Stretching zero-point energy of 1,2-dichlorodisilane

Consider the 7 bonds of 1,2-dichlorodisilane (SMILES Cl[SiH2][SiH2]Cl), with the dihedral Cl–Si–Si–Cl near 180°, leaving out all other motion: 1 and 2 are Si–Cl (2.092 Å, a = 1.49 Å⁻¹); 3 is Si–Si (2.351 Å, a = 1.23 Å⁻¹); 4, 5, 6 and 7 are Si–H (1.489 Å, a = 1.48 Å⁻¹). With Δrᵢ a bond's extension and aᵢ its Morse parameter, let xᵢ = aᵢΔrᵢ ∈ ℝ, pᵢ = −i∂/∂xᵢ and yᵢ = 1 − exp(−xᵢ). Wilson's kinetic matrix and B3LYP/def2-SVP force constants, rounded and without couplings under 0.4%, give symmetric matrices g and f. In cm⁻¹, H = p·gp + y·fy, with

p·gp = 2.41(p₁² + p₂²) + 1.82p₃² + 38(p₄² + p₅² + p₆² + p₇²) − 0.66(p₁p₃ + p₂p₃) − 0.86(p₁p₄ + p₁p₅ + p₂p₆ + p₂p₇) − 0.79(p₃p₄ + p₃p₅ + p₃p₆ + p₃p₇) − 0.87(p₄p₅ + p₆p₇),
y·fy = 31300(y₁² + y₂²) + 28000y₃² + 33000(y₄² + y₅² + y₆² + y₇²) + 1000y₁y₂ + 1200(y₁y₃ + y₂y₃) + 800(y₁y₄ + y₁y₅ + y₂y₆ + y₂y₇) + 460(y₁y₆ + y₁y₇ + y₂y₄ + y₂y₅) + 360(y₃y₄ + y₃y₅ + y₃y₆ + y₃y₇) + 470(y₄y₅ + y₆y₇).

Bound its lowest eigenvalue E. All claims are about this model, not about experiment.

Bounds, including any figure marked "at least", are rounded outwards (lower ones down, upper ones up); within lower bounds, ε and d·η/2 are rounded up, and the bonds' energies down. The percentages below come from the printed numbers.

Uncoupled, each bond would be a Morse oscillator with energy √(gᵢᵢfᵢᵢ) − gᵢᵢ/4, in all 2·274.048 + 225.288 + 4·1110.321 = 5214.668. Since |2gᵢⱼpᵢpⱼ| ≤ ε(gᵢᵢpᵢ² + gⱼⱼpⱼ²) for ε = |gᵢⱼ|/√(gᵢᵢgⱼⱼ), and likewise for f, paying for the cross terms leaves the shares (0.752, 0.752, 0.492, 0.895, 0.895, 0.895, 0.895) of the gᵢᵢ and (0.921, 0.921, 0.934, 0.965, 0.965, 0.965, 0.965) of the fᵢᵢ. So E ≥ 2·228.11 + 152.8 + 4·1032.19 = 4737.78, and with one quantum in bond 3 the next level is at least 5042.04.

Completing a square with any vector field F(x) gives p·gp ≥ div F − F·g⁻¹F. Take F = N(y − η) for a matrix N with diagonal d, so that div F = Σdᵢ(1 − yᵢ), and put η = f⁻¹d/2. What remains is a quadratic form, and

E ≥ tr N − d·η/2 whenever f − Nᵀg⁻¹N ⪰ 0.

For N = diag(238.1, 238.1, 145.7, 1093.2, 1093.2, 1093.2, 1093.2) that matrix has the pivots 7020, 7010, 14100, 1080, 754, 838, 10.9, and E ≥ 4994.7 − 36.69. The choice N = √(gf) makes the matrix vanish. Its trace is half the sum of the harmonic frequencies 424.4, 543.8, 569.1, 2234.0, 2234.7, 2244.4, 2244.4, which before their rounding is at least 5247.344. It has d = (273.11, 273.11, 222.52, 1119.65, 1119.65, 1119.65, 1119.65) and η = (0.00357, 0.00357, 0.00339, 0.0168, 0.0168, 0.0168, 0.0168), whose unrounded values give d·η/2 ≤ 38.879.

From above, take the product of exp(−bᵢ(1 − mᵢ)xᵢ + bᵢyᵢ), with b = (114, 114, 124, 29.47, 29.47, 29.47, 29.47) and means ⟨y⟩ = m = (0.00359, 0.00359, 0.00345, 0.0168, 0.0168, 0.0168, 0.0168). Its energy is 2588.30 (kinetic) + 2588.03 (variances) + 39.09 (m·fm). Ritz's method multiplies it by polynomials in y. Each distance below is to the best opposite bound, 5208.465 or 5208.479, relative to the anharmonic correction 38.879.

method | bound | distance | time
N diagonal | ≥ 4958.01 | 644% | 50 ms
N on bonds that meet (31 entries) | ≥ 5201.3 | 18% | 60 ms
N full (49 entries) | ≥ 5208.465 | 0.036% | 20 ms
degree 0 (1 function) | ≤ 5215.5 | 18% | 50 ms
degree 2 (36 functions) | ≤ 5208.61 | 0.37% | 60 ms
degree 4 (330 functions) | ≤ 5208.481 | 0.041% | 80 ms
degree 6 (1716 functions) | ≤ 5208.479 | 0.036% | 100 ms

Temple's inequality cannot start, since 5042.04 is 166 below the trial energy. So 5208.465 ≤ E ≤ 5208.479 for 1,2-dichlorodisilane, and the uncoupled value is too high by at least 6.1.

Forcing some entries of N to zero, and maximizing its trace again, shows what the 5 kinds of pair with the largest |NᵢⱼNⱼᵢ| are worth; the loss is the fall in the lower bound. Couplings are relative to the geometric mean of the diagonal, and the correlation of the y's is the Ritz state's.

pairs | bonds | in g | in f | correlation | loss
(1,3) (2,3) | Si–Cl, Si–Si | −0.158 | 0.020 | −0.090 | 50
(3,4) (3,5) (3,6) (3,7) | Si–Si, Si–H | −0.047 | 0.006 | −0.020 | 42
(1,4) (1,5) (2,6) (2,7) | Si–Cl, Si–H | −0.045 | 0.012 | −0.023 | 51
(4,5) (6,7) | Si–H, Si–H | −0.011 | 0.007 | −0.009 | 9.8
(1,6) (1,7) (2,4) (2,5) | Si–Cl, Si–H | 0 | 0.007 | −0.003 | 6.0

For other masses, recalculate the full N, and the Ritz value at degree 6 with b and m adapted to the new g. A deuteron on bond 4 makes g₄₄ = 19.69 and 4898.753 ≤ E ≤ 4898.767.

Gaps and ratios use the printed bounds unless stated. Intermediate decimals and uncertified values are each rounded from full precision. The final lower bound is that of the full N, kept to eight decimals.